The ground state's angular momentum in a quantum ring in a non-uniform field

The Hamiltonian H = (−i∇ − A)² acts on the continuum ring 1/2 < r < 1, with ∂ψ/∂r = 0 at r = 1/2 and ψ = 0 at r = 1. The field is B = 12r², in the hole too, plus a line of 2/3 flux quanta at the centre, so A_φ = (2/3)/r + 3r³. Which angular factor e^(imφ) has the lowest level E, and what is E?

Bounds are rounded outwards (lower ones down, upper ones up). Gaps come from the printed numbers.

The enclosed flux is Φ = 2/3 + 3r⁴ quanta, and sector m has the potential (m − Φ)²/r². Since 41/48 ≤ Φ ≤ 11/3, any m < 0 or m > 4 has a higher potential everywhere than the nearer of those two, and can't be lowest. Put r = 1/2 + ½x and call the radial function f(x). For f > 0 obeying the boundary conditions, a sector's lowest level lies within the range of Hf/f (Barta). When its numerator and denominator are expanded in x^j(1 − x)^(n − j), with n the larger degree, Hf/f is a weighted mean of the ratios of their coefficients. Numerical solutions suggest separating the sectors at 14.2.

m = 1: Hf = [−(2304 + 4608x + 2304x²)f″ − (2304 + 2304x)f′ + (49 − 504x + 540x² + 3384x³ + 5382x⁴ + 4536x⁵ + 2268x⁶ + 648x⁷ + 81x⁸)f]/(576 + 1152x + 576x²), with f′(0) = 0.
  f = (1 − x)(16 + 16x − 12x² − 3x³ + 3x⁴), f′ = −56x + 27x² + 24x³ − 15x⁴,
  Hf/f = (129808 + 384400x + 172788x² − 193971x³ − 37365x⁴ + 114948x⁵ + 35748x⁶ − 13770x⁷ − 13014x⁸ + 324x⁹ + 3888x¹⁰ + 1701x¹¹ + 243x¹²)/(9216 + 27648x + 20736x² − 6336x³ − 8640x⁴ + 1728x⁵ + 1728x⁶).
The ratios are 129808/9216 ≈ 14.09, 1942096/138240 ≈ 14.05, 12968516/933120 ≈ 13.90, 51233669/3749184 ≈ 13.67, 133673316/9991296 ≈ 13.38, 243227568/18615744 ≈ 13.07, 317321472/24883200 ≈ 12.75, 300025152/24062400 ≈ 12.47, 204814080/16723584 ≈ 12.25, 98881024/8156736 ≈ 12.12, 32194816/2654208 ≈ 12.13, 6377984/518400 ≈ 12.30, 585728/46080 ≈ 12.71, all below 14.2.

m = 0: Hf = [−(2304 + 4608x + 2304x²)f″ − (2304 + 2304x)f′ + (1681 + 2952x + 5724x² + 6840x³ + 6246x⁴ + 4536x⁵ + 2268x⁶ + 648x⁷ + 81x⁸)f]/(576 + 1152x + 576x²).
  f = (1 − x)(3 + 3x − 2x²), f′ = −10x + 6x²,
  Hf/f = (28083 + 78411x + 64138x² + 31788x³ + 27810x⁴ + 18666x⁵ + 7920x⁶ − 324x⁷ − 2349x⁸ − 1053x⁹ − 162x¹⁰)/(1728 + 5184x + 4032x² − 576x³ − 1152x⁴).
The ratios are 28083/1728 ≈ 16.25, 359241/22464 ≈ 15.99, 2033572/128448 ≈ 15.83, 6737648/425664 ≈ 15.83, 14530144/906048 ≈ 16.04, 21401504/1295424 ≈ 16.52, 21897856/1260864 ≈ 17.37, 15435008/825408 ≈ 18.70, 7197952/347904 ≈ 20.69, 2007296/85248 ≈ 23.55, 252928/9216 ≈ 27.44, all above 14.2.

m = 2: Hf = [−(2304 + 4608x + 2304x²)f″ − (2304 + 2304x)f′ + (3025 − 3960x − 4644x² − 72x³ + 4518x⁴ + 4536x⁵ + 2268x⁶ + 648x⁷ + 81x⁸)f]/(576 + 1152x + 576x²).
  f = (1 − x)(14 + 14x − 2x² − 6x³ − 3x⁴ + 3x⁵), f′ = −32x − 12x² + 12x³ + 30x⁴ − 18x⁵,
  Hf/f = (116078 + 337118x + 426454x² + 89634x³ − 273207x⁴ − 73113x⁵ + 88704x⁶ − 9072x⁷ − 35316x⁸ − 13824x⁹ + 2754x¹⁰ + 4374x¹¹ + 1701x¹² + 243x¹³)/(8064 + 24192x + 23040x² + 2304x³ − 9792x⁴ − 5184x⁵ + 1728x⁶ + 1728x⁷).
The ratios are 116078/8064 ≈ 14.39, 1846132/129024 ≈ 14.31, 13525954/942336 ≈ 14.35, 60228724/4158720 ≈ 14.48, 181239833/12368448 ≈ 14.65, 388132260/26165376 ≈ 14.83, 607341552/40485312 ≈ 15.00, 702147072/46365696 ≈ 15.14, 599253984/39286080 ≈ 15.25, 372658304/24317568 ≈ 15.32, 163959040/10688832 ≈ 15.34, 48212992/3161088 ≈ 15.25, 8451328/564480 ≈ 14.97, 662528/46080 ≈ 14.38, all above 14.2.

m = 3: Hf = [−(2304 + 4608x + 2304x²)f″ − (2304 + 2304x)f′ + (10609 − 7416x − 9828x² − 3528x³ + 3654x⁴ + 4536x⁵ + 2268x⁶ + 648x⁷ + 81x⁸)f]/(576 + 1152x + 576x²).
  f = (1 − x)(2 + 2x + 3x² − 3x³), f′ = 2x − 18x² + 12x³,
  Hf/f = (16610 + 70898x + 177051x² + 29805x³ − 6984x⁴ + 35280x⁵ + 35154x⁶ + 8478x⁷ − 5346x⁸ − 4698x⁹ − 1701x¹⁰ − 243x¹¹)/(1152 + 3456x + 5184x² + 2880x³ − 1728x⁴ − 1728x⁵).
The ratios are 16610/1152 ≈ 14.42, 253608/16128 ≈ 15.72, 1799581/103104 ≈ 17.45, 7554324/395136 ≈ 19.12, 20594352/1002816 ≈ 20.54, 38255616/1760256 ≈ 21.73, 49617792/2170944 ≈ 22.86, 45233664/1874304 ≈ 24.13, 28631040/1106496 ≈ 25.88, 12076544/423936 ≈ 28.49, 3068928/94464 ≈ 32.49, 354304/9216 ≈ 38.44, all above 14.2.

m = 4: Hf = [−(2304 + 4608x + 2304x²)f″ − (2304 + 2304x)f′ + (22801 − 10872x − 15012x² − 6984x³ + 2790x⁴ + 4536x⁵ + 2268x⁶ + 648x⁷ + 81x⁸)f]/(576 + 1152x + 576x²).
  f = (1 − x)(5 + 5x + x² − 3x³), f′ = −8x − 12x² + 12x³,
  Hf/f = (132437 + 188669x + 114565x² − 78663x³ − 3366x⁴ + 74682x⁵ + 57762x⁶ + 10746x⁷ − 7695x⁸ − 5751x⁹ − 1863x¹⁰ − 243x¹¹)/(2880 + 8640x + 9216x² + 2304x³ − 2880x⁴ − 1728x⁵).
The ratios are 132437/2880 ≈ 45.99, 1645476/40320 ≈ 40.81, 9285290/254016 ≈ 36.55, 31294632/949248 ≈ 32.97, 69836160/2334528 ≈ 29.91, 108278400/3961728 ≈ 27.33, 119195712/4727232 ≈ 25.21, 93555456/3960576 ≈ 23.62, 51699456/2279808 ≈ 22.68, 19358720/857088 ≈ 22.59, 4465152/188928 ≈ 23.63, 481280/18432 ≈ 26.11, all above 14.2.

So the ground state has m = 1. Polynomials fitted to flatten Hf/f about the numerical energies, checked exactly, for it and for m = 2, which lies about 1.44 higher:
degree | E ≥ | E ≤ | m = 2 level ≥ | ≤ | E's gap/splitting | seconds
3 | 12.8 | 21.2 | 12.7 | 18.6 | 5.8 | 0.009
4 | 11.9 | 16.0 | 13.0 | 18.2 | 2.8 | 0.01
6 | 13.292 | 13.331 | 14.733 | 14.768 | 0.027 | 0.03
8 | 13.3109 | 13.3120 | 14.75063 | 14.75128 | 7.6e-4 | 0.02
11 | 13.311433 | 13.311444 | 14.7509615 | 14.7509643 | 7.6e-6 | 0.04

The candidate sectors' lowest levels are about 16.789 (m = 0), 13.311 (m = 1), 14.751 (m = 2), 20.889 (m = 3) and 31.341 (m = 4).

The lowest sector as B is scaled, with the flux line fixed:
factor | m | lower | upper
0.3 | 1 | 12.9773 | 12.9774
0.55 | 1 | 12.9797 | 12.9798
0.85 | 1 | 13.1548 | 13.1549
1 | 1 | 13.3114 | 13.3115
1.1 | 1 | 13.4408 | 13.4409